30 electrons in a two-dimensional parabolic dot

N = 30 electrons have H = Σ½(pᵢ² + rᵢ²) + ΣV(rᵢⱼ) on ℝ², in oscillator units, with V = 0.5/r for each of 435 pair distances r. The ratio of the oscillator length to the effective Bohr radius is thus 0.5. E is the ground-state energy.

Bounds are rounded outwards (lower ones down, upper ones up), and the constants in the tangent and Onsager bounds in the safe direction. Gaps come from the printed numbers.

Filling shells gives 2 × 1 + 4 × 2 + 6 × 3 + 8 × 4 + 10 × 5 = 110 for V = 0, of which 109 is internal. Keeping fractions x of the internal kinetic energy and y of the trap leaves 109√(xy).

Tangent: convexity in r² gives 1/r ≥ 3/(2 × 3.2) − r²/(2 × 3.2³). Over 435 pairs that uses 30 × 0.5/3.2³ ≤ 0.45777 of the trap, so E ≥ 1 + 109√0.54223 + 326.25/3.2, at least 183.21.

Pairs: give them 0.05 of the kinetic energy and 0.49 of the trap, as 0.1p²/30 + 0.49r²/60 + 0.5/r each. Its levels are certified to be at least 0.2487 if even and 0.2491 if odd, and the Young diagram [2¹⁵] allows the most even pairs, (435 − 195)/2 = 120. So E ≥ 1 + 109√(0.95 × 0.51) + 120 × 0.2487 + 315 × 0.2491 ≥ 185.18. Giving them everything, as Hall and Post do, yields 161.79.

Onsager: centre a countercharge 30 on the centre of mass, ρ = 0, with surface density ∝ √(4.1² − ρ²). In the plane its potential is at least 22.5π(1 − ρ²/33.62)/4.1, and its self-energy is 270π/4.1. Spreading each electron on a sphere of radius 4.1/√90 costs at most √90/4.1. As field energy is positive, ΣV + 0.51281 × ½Σρᵢ² ≥ 0.5 × (310.328 − 69.416) up to rounding, so E ≥ 1 + 109√0.48719 + 120.456, at least 197.53.

From above, take the closed-shell determinant at internal frequency Ω. By relative quanta q, with 1/r in units of √(πΩ/2):
q | pairs | ⟨1/r⟩ | product
0 | 4215/128 | 1 | 32.930
1 | 495/4 | 1/2 | 61.875
2 | 675/16 | 1/2 | 21.094
3 | 1755/16 | 3/8 | 41.133
4 | 1875/64 | 3/8 | 10.986
5 | 495/8 | 5/16 | 19.336
6 | 105/8 | 5/16 | 4.102
7 | 315/16 | 35/128 | 5.383
8 | 315/128 | 35/128 | 0.673
The sum is 197.512, so the energy is 1 + 54.5(Ω + 1/Ω) + 123.772√Ω, and Ω = 0.64 gives E ≤ 220.06.

Relative to the shift 220.06 − 110, the gaps are 33% for the tangent, 32% for pairs and 20% for Onsager, so 197.53 ≤ E ≤ 220.06.

For other N:
N | free | tangent point | tangent bound | radius | Onsager | Ω | upper
15 | 40 | 2.65 | 60.85 | 3.5 | 61.96 | 0.7 | 71.24
29 | 105 | 3.15 | 173.81 | 4.05 | 186.86 | 0.65 | 208.46
31 | 116 | 3.25 | 193.47 | 4.15 | 209.08 | 0.64 | 232.59
60 | 312 | 3.9 | 560.02 | 4.9 | 634.67 | 0.6 | 688.31